The Neumann gap of a polyomino of 16 squares

· · · A · ·
· · B C D E
F G H I J ·
K L M · N ·
· · O · P ·

With ∂ψ/∂n = 0 on the boundary of these 16 unit squares, the continuum −∇² has λ₁ = 0. Bound λ₂. Where is its eigenfunction steepest?

Bounds are rounded outwards (lower ones down, upper ones up). Widths come from the printed bounds.

Let m be the mean of ψ on a square. Over adjacent pairs, Σ(m − m′)² ≤ ∫|∇ψ|², and the variance within the squares is at most ∫|∇ψ|²/π². Adding the variances between and within them gives 1/λ₂ ≤ 1/a + 1/π², where a is the gap of the squares' graph Laplacian.

Dropping CI, DJ, KL and LM leaves a tree. Join every pair of squares by its path. By Cauchy–Schwarz, 16/a is at most the largest total length of the paths through one link.

link | smaller side | sizes | each side's summed distances to it | total length
BH | ABCDE | 5, 11 | 8, 21 | 5×11 + 11×8 + 5×21 = 248
BC | ACDE | 4, 12 | 4, 32 | 4×12 + 12×4 + 4×32 = 224
HI | IJNP | 4, 12 | 6, 24 | 4×12 + 12×6 + 4×24 = 216
GH | FGKL | 4, 12 | 4, 26 | 4×12 + 12×4 + 4×26 = 200
IJ | JNP | 3, 13 | 3, 36 | 3×13 + 13×3 + 3×36 = 186
JN | NP | 2, 14 | 1, 49 | 2×14 + 14×1 + 2×49 = 140
CD | DE | 2, 14 | 1, 45 | 2×14 + 14×1 + 2×45 = 132
FG | FK | 2, 14 | 1, 39 | 2×14 + 14×1 + 2×39 = 120
HM | MO | 2, 14 | 1, 31 | 2×14 + 14×1 + 2×31 = 104
NP | P | 1, 15 | 0, 63 | 15 + 63 = 78
DE | E | 1, 15 | 0, 59 | 15 + 59 = 74
FK | K | 1, 15 | 0, 53 | 15 + 53 = 68
AC | A | 1, 15 | 0, 47 | 15 + 47 = 62
MO | O | 1, 15 | 0, 45 | 15 + 45 = 60
GL | L | 1, 15 | 0, 41 | 15 + 41 = 56

So a ≥ 2/31 and λ₂ ≥ 0.0640. The full Laplacian has the diagonal (1, 2, 4, 3, 1, 2, 3, 4, 3, 3, 2, 3, 3, 2, 1, 1). With 0.164 taken off it, the pivots are 0.836, 1.84, 2.10, 2.36, 0.412, 1.84, 2.29, 2.66, 1.46, 0.362, 1.07, 0.240, −19.5, 1.76, 0.603, 9.3×10⁻⁵. Only M's is negative, so a > 0.164 and λ₂ ≥ 0.161. From above, try a bilinear ψ with these corner values:

  ·   ·   ·   6   6   ·   ·
  ·   ·   0   4   7  12  13
−17 −15  −6   1   8  12  13
−17 −15 −11  −4  11  15   ·
−17 −16 −13 −13  20  19   ·
  ·   · −14 −14  22  22   ·

Summed from A to P, ∫|∇ψ|² = (24 + 312 + 172 + 124 + 6 + 24 + 316 + 444 + 796 + 150 + 16 + 88 + 304 + 292 + 6 + 40)/6 = 519, ∫ψ² = (1200 + 156 + 982 + 3484 + 5628 + 9228 + 5122 + 1122 + 958 + 4836 + 9514 + 6850 + 3922 + 9646 + 6564 + 15520)/36 = 7061/3 and ∫ψ = −5/4. Without its mean, ψ gives λ₂ ≤ 0.221. On triangles of diameter h, Crouzeix–Raviart elements with Liu's correction, and conforming linear ones, give these lower and upper bounds:

h | edges | lower | upper | width/upper | time
1 | 109 | 0.175 | 0.225 | 22% | 6 ms
1/2 | 410 | 0.189 | 0.209 | 9.6% | 10 ms
1/4 | 1588 | 0.1946 | 0.2021 | 3.7% | 30 ms
1/8 | 6248 | 0.1968 | 0.1998 | 1.5% | 0.2 s (also bounding λ₃ to λ₆)

As the last mesh also gives λ₃ ≥ 0.442, the level is simple. An accurate trial state spends these percentages of its kinetic energy in each square, uncertified (rounding makes the sum 101%):

 ·  ·  ·  1  ·  ·
 ·  ·  8  7  3 <1
 1  9 20 22  7  ·
 1  3  9  ·  8  ·
 ·  ·  1  ·  1  ·

G, H and I take 51% of it, on 19% of the area.